A two-dimensional exciton near a dielectric interface

At the distance d = 3 begins a medium with 9 times the permittivity, so v = 1/r − 0.8/√(r² + 36). In excitonic units the relative motion in the continuum plane has H = −½∇² + V, with V = −v. Enclose E, the lowest level with angular momentum m = 1.

Bounds are rounded outwards (lower ones down, upper ones up), and coefficients so as to raise the parabola. Gaps and percentages come from the printed numbers.

On radial functions, with measure r dr, H = −½(d²/dr² + (1/r)d/dr) + 0.5/r² + V. Near 0, v ≈ 1/r − 2/15, and far out v ≈ 0.2/r + 14.4/r³. Since V ≥ −1/r, the Coulomb level with no nodes, n = 3/2, gives E ≥ −1²/(2·1.5²) = −2/9. V is concave in r², so it lies below the parabola −0.166 + 0.002757r² that touches at r = 5.2. Its frequency is ω = √0.005514, so E ≤ −0.166 + 2ω ≤ −0.0174.

The positive function ψ = r (r + 32)^(−18.24) exp(−0.11r) has
  Hψ/ψ = V − 0.00605 + 1.02/r − 2.8614/(r + 32) − 175.4688/(r + 32)².
Interval arithmetic shows that this exceeds −0.106 everywhere, so by Barta's theorem E does too.
Some values, each from the unrounded v:
r | r·v | V | parabola | Hψ/ψ
0.1 | 0.987 | −9.87 | −0.166 | 0.06783
0.3 | 0.960 | −3.20 | −0.166 | −0.06299
0.8 | 0.894 | −1.12 | −0.164 | −0.09922
2 | 0.747 | −0.374 | −0.155 | −0.1055
3 | 0.642 | −0.214 | −0.141 | −0.1051
5 | 0.488 | −0.0976 | −0.0971 | −0.1051
8 | 0.360 | −0.0450 | 0.0104 | −0.1048
20 | 0.234 | −0.0117 | 0.937 | −0.08666

Temple's E ≥ ⟨H⟩ − variance/(ρ − ⟨H⟩) needs a floor ρ under all but one level of m = 1. Counting nodes in a staircase below V gives ρ = −0.0119. The trial φ = r (1 − (1/150)r)exp(−0.66r) has Hφ = r (−833/3750 + 0.001452r)exp(−0.66r) + (V + 1/r)φ, so ⟨H⟩ ≈ 0.22231 − 0.32615 = −0.10384, the first term being kinetic, with variance 1.30e-4. Subtracting 1.30e-4/0.0919 gives E ≥ −0.1053.

Lehmann's and Ritz's bounds from r (1 + (α − 2/3)r)exp(−αr), with a geometric sequence of α chosen afresh in each row. The moments (uncertified) are Ritz's, and the variance is that of the mixture with the highest Temple bound. Gaps are relative to the binding at the best upper bound.
functions | first α | ratio | ⟨r⟩ | ⟨v⟩ | variance | lower | upper | gap/binding | seconds, given the α
1 | 0.66 | – | 3.00 | 0.326 | 1.3e-4 | −0.1053 | −0.1038 | 0.014 | 0.008
2 | 0.54 | 1.2 | 3.25 | 0.303 | 4.2e-6 | −0.104723 | −0.104701 | 2.1e-4 | 0.01
3 | 0.46 | 1.2 | 3.25 | 0.301 | 2.0e-7 | −0.1047165 | −0.1047144 | 2.0e-5 | 0.01
5 | 0.6 | 1.2 | 3.25 | 0.301 | 3.1e-9 | −0.1047148505 | −0.1047148414 | 8.7e-8 | 0.02

So −0.1047148505 ≤ E ≤ −0.1047148414. Half of the variance comes from r < 5.2 with one function, and from r < 13 with 5. Relative to the binding energy, the earlier lower bounds fall short of the best upper one by 112% (Coulomb) and 1.2% (Barta).

Some low levels:
m, level | parabola | lower | upper
0, 1 | −0.367 | −1.86735 | −1.86734
1, 1 | −0.0174 | −0.10472 | −0.10471
0, 2 | −0.00239 | −0.10850 | −0.10849
2, 1 | −0.00239 | −0.00583 | −0.00582
1, 2 | −0.001278 | −0.01117 | −0.01116
0, 3 | −0.000806 | −0.01291 | −0.01290
So 2p lies at least 0.00377 above 2s, with which 1/r makes it degenerate. The first two s levels' upper bounds give binding energies in the ratio 17, against 9 for 1/r.